Where Temple's bound loses for ¹A₁, ³A₁ and ³B₂ in LiH₂³⁺ (isosceles triangle with apex angle 75°, R = 1.25 bohr)

Two electrons move in the continuum around fixed nuclei: H(1) and H(2) are each a distance R from Li, at an angle of 75°, where R = 1.25. In atomic units Ĥ = h₁ + h₂ + 1/r₁₂, with h = −∇²/2 − 1/r_H(1) − 3/r_Li − 1/r_H(2). Energies omit the nuclear repulsion, 2·3/1.25 + 1/1.522 ≈ 5.457. The point group is C2v, with H(1) at (0, 0.76, −0.60), Li at (0, 0, 0.40) and H(2) at (0, −0.76, −0.60). In each of the sectors ¹A₁ (totally symmetric), ³A₁ and ³B₂ (transforming like y), the levels are E₀ ≤ E₁ ≤ …, with each multiplet counted once. How is a trial function's residual spread over kinetic energy, and what does weighting it gain?

Bounds are rounded outwards (lower ones and ρ down, upper ones up), and gaps and percentages come from the printed numbers. Gaps, w and w·m are rounded up, and shares of ‖r‖² down.

Certified lower bounds on the levels of h include −6.129 (1a₁), −3.066 (2a₁), −2.721 (1b₂), −2.067 (3a₁), −1.509 (2b₂), −1.439 (4a₁) and −1.242 (3b₂). Their sums bound the levels of Ĥ, as the repulsion is positive. Bazley's projection, 1/r₁₂ ≥ (Q r₁₂ Q)⁻¹ with Q spanned by the pairs of 45 orbitals, restores part of it:

sector | some low configurations without repulsion | Bazley's E₀ ≥ | Bazley's E₁ ≥
¹A₁ | (1a₁)² −12.258, 1a₁ 2a₁ −9.195, 1a₁ 3a₁ −8.196 | −10.658 | −8.282
³A₁ | 1a₁ 2a₁ −9.195, 1a₁ 3a₁ −8.196, 1a₁ 4a₁ −7.568 | −8.449 | −7.564
³B₂ | 1a₁ 1b₂ −8.850, 1a₁ 2b₂ −7.638, 1a₁ 3b₂ −7.371 | −8.107 | −7.100

For a normalized ψ of K symmetrized correlated Gaussians, λ = ⟨Ĥ⟩ is an upper bound and r = (Ĥ − λ)ψ is the residual. If λ < ρ ≤ E₁, then (Ĥ − E₀)(Ĥ − ρ) ≥ 0, which gives Temple's E₀ ≥ λ − ‖r‖²/(ρ − λ). Even with half its kinetic energy, h is certified to stay above −11.1. So with T the electrons' kinetic energy and any s > 0, Ĥ + c ≥ (T + s)/2 for c = 22.2 + s/2. Dividing the product by Ĥ + c discounts the residual's short wavelengths, and gives the weighted bound E₀ ≥ λ − μ(ρ + c)/(ρ − λ) for a certified μ ≥ 2⟨r|(T + s)⁻¹|r⟩. Both norms are rounded up far enough to cover the rounding of λ.

Both norms come from m(t) = ⟨r|exp(−tT)|r⟩, in which kinetic energies above about 1/t are damped: ‖r‖² = m(0), and μ must be at least 2∫exp(−st)m(t)dt over t > 0. That integrand is convex, so trapezoids overestimate it, and any μ ≥ Σ w·m will do. The weight w is exp(−st) times the lengths of the intervals beside t, with 2/s for the unbounded one. Each sector's first table has m for several bases, and that sum for the largest, all rounded up. Its second compares some smaller bases' gaps with their error, estimated by the height δ of their λ above the best one.

¹A₁ has ρ = −8.282, s = 5 and c = 24.7:

t | m, K = 8 | m, K = 32 | m, K = 128 | w | w·m
0 | 13.0 | 3.41 | 0.386 | 1.00×10⁻⁶ | 3.86×10⁻⁷
1×10⁻⁶ | not computed | not computed | 0.0210 | 5.00×10⁻⁶ | 1.05×10⁻⁷
5×10⁻⁶ | not computed | not computed | 0.00619 | 1.90×10⁻⁵ | 1.18×10⁻⁷
2×10⁻⁵ | not computed | 0.611 | 0.00231 | 9.50×10⁻⁵ | 2.20×10⁻⁷
0.0001 | 5.26 | 0.162 | 0.000708 | 0.000480 | 3.40×10⁻⁷
0.0005 | 1.94 | 0.0469 | 0.000213 | 0.00190 | 4.05×10⁻⁷
0.002 | 0.773 | 0.0141 | 7.92×10⁻⁵ | 0.00941 | 7.46×10⁻⁷
0.01 | 0.202 | 0.00306 | 2.29×10⁻⁵ | 0.0457 | 1.05×10⁻⁶
0.05 | 0.0358 | 0.000598 | 4.15×10⁻⁶ | 0.148 | 6.15×10⁻⁷
0.2 | 0.00564 | 9.24×10⁻⁵ | 4.85×10⁻⁷ | 0.203 | 9.85×10⁻⁸

The sum is at most 4.09×10⁻⁶. With μ = 4.09×10⁻⁶ and λ = −10.5563513 the gap is 4.09×10⁻⁶·16.418/2.2743513 ≤ 0.0000296, against Temple's 0.386/2.2743513 ≤ 0.170. So E₀ ∈ [−10.5563809, −10.5563513].

K | λ | δ | ‖r‖² | μ | Temple gap/δ | weighted gap/δ
2 | −10.348 | 0.208 | 35.5 | 0.409 | 83 | 16
4 | −10.492 | 0.0644 | 22.9 | 0.127 | 161 | 15
8 | −10.542 | 0.0144 | 13.0 | 0.0305 | 399 | 15
16 | −10.5534 | 0.00295 | 7.82 | 0.00695 | 1167 | 17
32 | −10.55609 | 0.000261 | 3.41 | 0.000675 | 5745 | 19

³A₁ has ρ = −7.564, s = 5 and c = 24.7:

t | m, K = 16 | m, K = 64 | m, K = 256 | w | w·m
0 | 6.93 | 1.47 | 0.307 | 1.00×10⁻⁶ | 3.07×10⁻⁷
1×10⁻⁶ | not computed | not computed | 0.0147 | 5.00×10⁻⁶ | 7.35×10⁻⁸
5×10⁻⁶ | not computed | not computed | 0.00345 | 1.90×10⁻⁵ | 6.56×10⁻⁸
2×10⁻⁵ | not computed | 0.110 | 0.00127 | 9.50×10⁻⁵ | 1.21×10⁻⁷
0.0001 | 2.12 | 0.0352 | 0.000515 | 0.000480 | 2.48×10⁻⁷
0.0005 | 0.736 | 0.0111 | 0.000224 | 0.00190 | 4.26×10⁻⁷
0.002 | 0.283 | 0.00400 | 9.08×10⁻⁵ | 0.00941 | 8.55×10⁻⁷
0.01 | 0.0750 | 0.00115 | 2.32×10⁻⁵ | 0.0457 | 1.07×10⁻⁶
0.05 | 0.0156 | 0.000257 | 3.46×10⁻⁶ | 0.148 | 5.13×10⁻⁷
0.2 | 0.00238 | 3.34×10⁻⁵ | 3.61×10⁻⁷ | 0.203 | 7.33×10⁻⁸

The sum is at most 3.76×10⁻⁶. With μ = 3.76×10⁻⁶ and λ = −8.4392813 the gap is 3.76×10⁻⁶·17.136/0.8752813 ≤ 0.0000737, against Temple's 0.307/0.8752813 ≤ 0.351. So E₀ ∈ [−8.4393550, −8.4392813].

K | λ | δ | ‖r‖² | μ | Temple gap/δ | weighted gap/δ
1 | −7.634 | 0.805 | 27.5 | 1.17 | 488 | 356
2 | −8.184 | 0.255 | 26.1 | 0.387 | 165 | 42
4 | −8.329 | 0.110 | 18.2 | 0.136 | 216 | 28
8 | −8.409 | 0.0303 | 13.3 | 0.0568 | 519 | 38

³B₂ has ρ = −7.1, s = 5 and c = 24.7:

t | m, K = 16 | m, K = 64 | m, K = 256 | w | w·m
0 | 5.34 | 1.07 | 0.235 | 1.00×10⁻⁶ | 2.35×10⁻⁷
1×10⁻⁶ | not computed | not computed | 0.0107 | 5.00×10⁻⁶ | 5.35×10⁻⁸
5×10⁻⁶ | not computed | not computed | 0.00257 | 1.90×10⁻⁵ | 4.89×10⁻⁸
2×10⁻⁵ | not computed | 0.0856 | 0.000994 | 9.50×10⁻⁵ | 9.45×10⁻⁸
0.0001 | 1.33 | 0.0317 | 0.000372 | 0.000480 | 1.79×10⁻⁷
0.0005 | 0.453 | 0.00973 | 0.000150 | 0.00190 | 2.85×10⁻⁷
0.002 | 0.203 | 0.00337 | 6.59×10⁻⁵ | 0.00941 | 6.21×10⁻⁷
0.01 | 0.0609 | 0.000921 | 2.22×10⁻⁵ | 0.0457 | 1.02×10⁻⁶
0.05 | 0.0128 | 0.000174 | 4.22×10⁻⁶ | 0.148 | 6.25×10⁻⁷
0.2 | 0.00168 | 2.23×10⁻⁵ | 5.19×10⁻⁷ | 0.203 | 1.06×10⁻⁷

The sum is at most 3.27×10⁻⁶. With μ = 3.27×10⁻⁶ and λ = −8.0986831 the gap is 3.27×10⁻⁶·17.6/0.9986831 ≤ 0.0000577, against Temple's 0.235/0.9986831 ≤ 0.236. So E₀ ∈ [−8.0987408, −8.0986831].

K | λ | δ | ‖r‖² | μ | Temple gap/δ | weighted gap/δ
1 | −7.339 | 0.760 | 22.4 | 1.06 | 123 | 103
2 | −7.871 | 0.228 | 22.9 | 0.360 | 130 | 36
4 | −8.018 | 0.0807 | 16.1 | 0.122 | 217 | 29
8 | −8.077 | 0.0217 | 10.4 | 0.0422 | 491 | 35

At most 2.72 m(t) of ‖r‖² can lie at kinetic energies T < 1/t, so the rest lies higher. That share is shown for the largest basis, using a lower bound on its ‖r‖². The table also gives the factors by which the error and the two norms fall as K grows, and the enclosure's width relative to the ionization energy (the ion's ground energy, from a separate trial function, less this level's upper bound: −6.128 + 10.556 = 4.428 for ¹A₁, −6.128 + 8.439 = 2.311 for ³A₁, −6.128 + 8.098 = 1.970 for ³B₂).

sector | share of ‖r‖² | K | δ falls by | μ by | ‖r‖² by | width | seconds for the largest basis
¹A₁ | 1 − 2.72·0.0210/0.385 ≥ 85% at T > 1000000 | 8 → 32 | 55 | 45 | 3.8 | 0.00067% | 13
³A₁ | 1 − 2.72·0.0147/0.306 ≥ 86% at T > 1000000 | 2 → 8 | 8.4 | 6.8 | 2.0 | 0.0032% | 49
³B₂ | 1 − 2.72·0.0107/0.233 ≥ 87% at T > 1000000 | 2 → 8 | 11 | 8.5 | 2.2 | 0.0029% | 69